Ising model on the three-layer fcc(111) film, with J₁, J₁′, J₁″ and J₃′

The infinite three-layer fcc(111) film consists of the integer points (x, y, z) with x − y ≡ z mod 3 and z = 0, 2 (type A) or 1 (type B), with metric R² = x² + xy + y² + 2z². Each site has a spin σ = ±1, and H = Σ J σᵢσⱼ, counting each pair once, with couplings labelled by symmetry class.

class | R² | example | pairs per site
1 | 3 | (0,0,0) to (1,1,0), A–A | 2
1′ | 3 | (0,0,0) to (1,0,1), A–B | 2
1″ | 3 | (1,0,1) to (0,2,1), B–B | 1
3′ | 9 | (0,0,0) to (3,0,0), A–A, Δz = 0 | 2

Bound the ground-state energy per site, E₀, for (J₁, J₁′, J₁″, J₃′) = (−6, −4, 1, 5), (5, −2, 5, −1), (−4, 1, −4, 3) and (−3, 1, 2, −1).

With spatial averages C = ⟨σᵢσⱼ⟩, the energy per site is E = 2J₁C₁ + 2J₁′C₁′ + J₁″C₁″ + 2J₃′C₃′. An inequality that holds in every state of a small cluster can be averaged over all the cluster's symmetry images. That makes it a linear constraint on these moments in any configuration, periodic or not. Below, a, b, c, … are the values on a cluster's sites, in order, and brackets give the classes of their pairs. Each step adds a constraint that the last optimum violates, and minimizes E again. The steps were picked from a wider search, with the final certificate known.

For (−6, −4, 1, 5), E = −12C₁ − 8C₁′ + C₁″ + 10C₃′. Term by term, E ≥ −31 at the moments (C₁, C₁′, C₁″, C₃′) = (1, 1, −1, −1).
On the triangle a (0,0,0), b (3,0,0), c (1,1,0) [ac, bc in class 1; ab in 3′], ⟨(a+b−c)²⟩ = 3 − 4C₁ + 2C₃′ ≥ 1, as the sum is odd, so L₁ = 1 − 2C₁ + C₃′ ≥ 0. It was −2 at the last optimum; now linear programming gives E ≥ −19 at (0, 1, −1, −1).
On the equilateral triangle a (0,0,0), b (1,1,0), c (1,0,1) [ab in 1; ac, bc in 1′], (a+b−c)² ≥ 1 gives L₂ = 1 + C₁ − 2C₁′ ≥ 0. It was −1; now E ≥ −15 at (0, 1/2, −1, −1).
On (0,0,0), (3,0,0), (0,3,0) [all pairs in class 3′], (a+b+c)² ≥ 1 gives L₃ = 1 + 3C₃′ ≥ 0. It was −2; now E ≥ −41/3 at (1/3, 2/3, −1, −1/3).
On (0,0,0), (0,−1,1), (1,0,1) [ab, ac in 1′; bc in 1″], (b+c−a)² ≥ 1 gives L₄ = 1 − 2C₁′ + C₁″ ≥ 0. It was −4/3; now E ≥ −37/3 at (1/3, 2/3, 1/3, −1/3).
The certificate is E + 37/3 = (15/2)L₁ + 3L₂ + (5/6)L₃ + L₄, in which no term is negative. From above, a search of periodic cells suggests σ = −1 only where x − y − z ≡ 0, 1 mod 4 (12-site cell). Per cell 8 of 24, 4 of 24, 4 of 12 and 16 of 24 pairs are antiparallel, which matches the optimum, so E₀ = −37/3.
Relative to the ordering energy (a uniformly random configuration’s energy minus this one’s), 37/3, the gap went 151%, 54%, 22%, 11%, 0, and dropping one constraint reopens it to 81% (L₁), 16% (L₂), 14% (L₃) or 11% (L₄). For general couplings the multipliers are (−2J₁ − J₁′ − J₁″)/2 on L₁, −J₁′ − J₁″ on L₂, (2J₁ + J₁′ + J₁″ + 4J₃′)/6 on L₃ and J₁″ on L₄. Varying J₁′ alone, the proof holds for −9 ≤ J₁′ ≤ −1. Below −9 the structure is beaten by σ = +1 everywhere, with moments (1, 1, 1, 1).

For (5, −2, 5, −1), E = 10C₁ − 4C₁′ + 5C₁″ − 2C₃′. With L₁ to L₄, E ≥ −17 at (−1, 0, −1, 1).
On (2,−1,0), (0,0,0), (1,1,0) [all pairs in class 1], (a+b+c)² ≥ 1 gives L₅ = 1 + 3C₁ ≥ 0. It was −2; now E ≥ −31/3 at (−1/3, 0, −1, 1).
On (1,0,1), (2,1,1), (0,2,1) [all pairs in class 1″], (a+b+c)² ≥ 1 gives L₆ = 1 + 3C₁″ ≥ 0. It was −2; now E ≥ −25/3 at (−1/3, 1/3, −1/3, 1).
On a (2,−1,0), b (0,0,0), c (3,0,0), d (1,1,0), e (1,0,1), f (0,2,1) [ab, ac, ad, bd, cd in 1; ae, be, de, df in 1′; ef in 1″; bf, ce in a further class 2, with R² = 6; af, cf in a further class 3, with R² = 9; bc in 3′], ⟨(a+2b−c+d−2e−f)²⟩ = 12 + 6C₁ − 18C₁′ + 4C₁″ − 4C₃′, so L₇ = 6 + 3C₁ − 9C₁′ + 2C₁″ − 2C₃′ ≥ 0. It was −2/3; now E ≥ −217/27 at (−1/3, 7/27, −1/3, 1).
On a (0,0,0), b (1,1,0), c (−1,2,0), d (0,3,0), e (1,0,1), f (0,2,1), add these lines, whose means follow the arrows:
  bc + bd + cd → 3C₁
  −(ae + be + bf + cf) − 2df → −6C₁′
  ef → C₁″
  −2ad → −2C₃′
  af − ce → 0, in class 2
Over 2⁶ states the least sum is −4, so L₈ = 4 + 3C₁ − 6C₁′ + C₁″ − 2C₃′ ≥ 0. It was −8/9; now E ≥ −67/9 at (−1/3, 1/9, −1/3, 1).
The certificate is E + 67/9 = (8/3)L₅ + (13/9)L₆ + (2/3)L₈ + (2/3)(1 − C₃′). Take σ = +1 only where 3x + z ≡ 0, 1, 8 mod 9 (9-site cell). Per cell 12 of 18, 8 of 18, 6 of 9 and 0 of 18 pairs are antiparallel, which matches the optimum, so E₀ = −67/9.
Relative to the ordering energy, 67/9, the gap went 128%, 39%, 12%, 8.0%, 0, and dropping one constraint reopens it to 72% (L₅), 39% (L₆) or 8.0% (L₈). As C₁′ = 1/9 + (1/6)L₅ + (1/18)L₆ − (1/6)L₈ + (1/3)(1 − C₃′), any configuration within ε of E₀ has 1/9 − (1/4)ε ≤ C₁′ ≤ 1/9 + (1/2)ε.

For (−4, 1, −4, 3), E = −8C₁ + 2C₁′ − 4C₁″ + 6C₃′. With L₁ to L₈, E ≥ −32/3 at (1/3, −1, 1, −1/3).
On the sites of L₂, (a+b+c)² ≥ 1 gives L₉ = 1 + C₁ + 2C₁′ ≥ 0. It was −2/3; now E ≥ −10 at (1/3, −2/3, 1, −1/3).
On the tetrahedron a (0,0,0), b (1,0,1), c (0,2,1), d (0,3,0) [ab, cd in 1′; bc in 1″; da in 3′], one of a ≠ b, b = c, c ≠ d, d ≠ a must fail. Their failure rates obey 2(1 + C₁′)/2 + (1 − C₁″)/2 + (1 + C₃′)/2 ≥ 1, or L₁₀ = 2 + 2C₁′ − C₁″ + C₃′ ≥ 0. It was −2/3; now E ≥ −28/3 at (1/3, −1/3, 1, −1/3).
On a (0,0,0), b (3,0,0), c (1,1,0), d (−1,2,0), e (0,3,0), f (1,0,1), g (0,2,1), add:
  −(ac + bc + ce) → −3C₁
  af + dg + eg − cf → 2C₁′
  −2fg → −2C₁″
  ab + ae + be → 3C₃′
  bf − df → 0, in class 2
Over 2⁷ states the least sum is −4, so L₁₁ = 4 − 3C₁ + 2C₁′ − 2C₁″ + 3C₃′ ≥ 0. It was −2/3; now E ≥ −26/3 at (1/3, 0, 1, −1/3).
The certificate is E + 26/3 = (5/2)L₁ + (1/6)L₃ + L₁₁ + 2(1 − C₁″). Take σ = −1 only where x − y ≡ 0, 3, 8, 11 mod 12 (12-site cell). Per cell 8 of 24, 12 of 24, 0 of 12 and 16 of 24 pairs are antiparallel, which matches the optimum, so E₀ = −26/3.
Relative to the ordering energy, 26/3, the gap went 23%, 15%, 7.7%, 0, and dropping one constraint reopens it to 38% (L₁), 3.8% (L₃) or 7.7% (L₁₁). The simpler choice of σ = −1 on type A and σ = +1 on type B has moments (1, −1, 1, 1), so the certificate's nonzero term is L₃ = 4, and it lies (1/6)·4 = 2/3 above the lower bound.

For (−3, 1, 2, −1), E = −6C₁ + 2C₁′ + 2C₁″ − 2C₃′. With L₁ to L₁₁, E ≥ −32/3 at (1, −1, −1/3, 1).
On the sites of L₄, (a+b+c)² ≥ 1 gives L₁₂ = 1 + 2C₁′ + C₁″ ≥ 0. It was −4/3; now E ≥ −28/3 at (1, −1/3, −1/3, 1).
The certificate is E + 28/3 = (1/3)L₆ + L₁₂ + 6(1 − C₁) + 2(1 − C₃′). Take σ = −1 only where 3x + z ≡ 1, 4 mod 9 (9-site cell). Per cell 0 of 18, 12 of 18, 6 of 9 and 0 of 18 pairs are antiparallel, which matches the optimum, so E₀ = −28/3.
Relative to the ordering energy, 28/3, the gap went 14%, 0, and dropping one constraint reopens it to 7.1% (L₆) or 14% (L₁₂). For general couplings the multipliers are (J₁″ − J₁′)/3 on L₆, J₁′ on L₁₂, −2J₁ on (1 − C₁) and −2J₃′ on (1 − C₃′). Varying J₁′ alone, the proof holds for 0 ≤ J₁′ ≤ 2. Below 0 the structure is beaten by σ = −1 only where 3x + z ≡ 1 mod 9 (9-site cell), with moments (1, 1/3, −1/3, 1). Above 2 it is beaten by σ = −1 on type A and σ = +1 on type B, with moments (1, −1, 1, 1).

The searches whose results were kept took 0.9 s.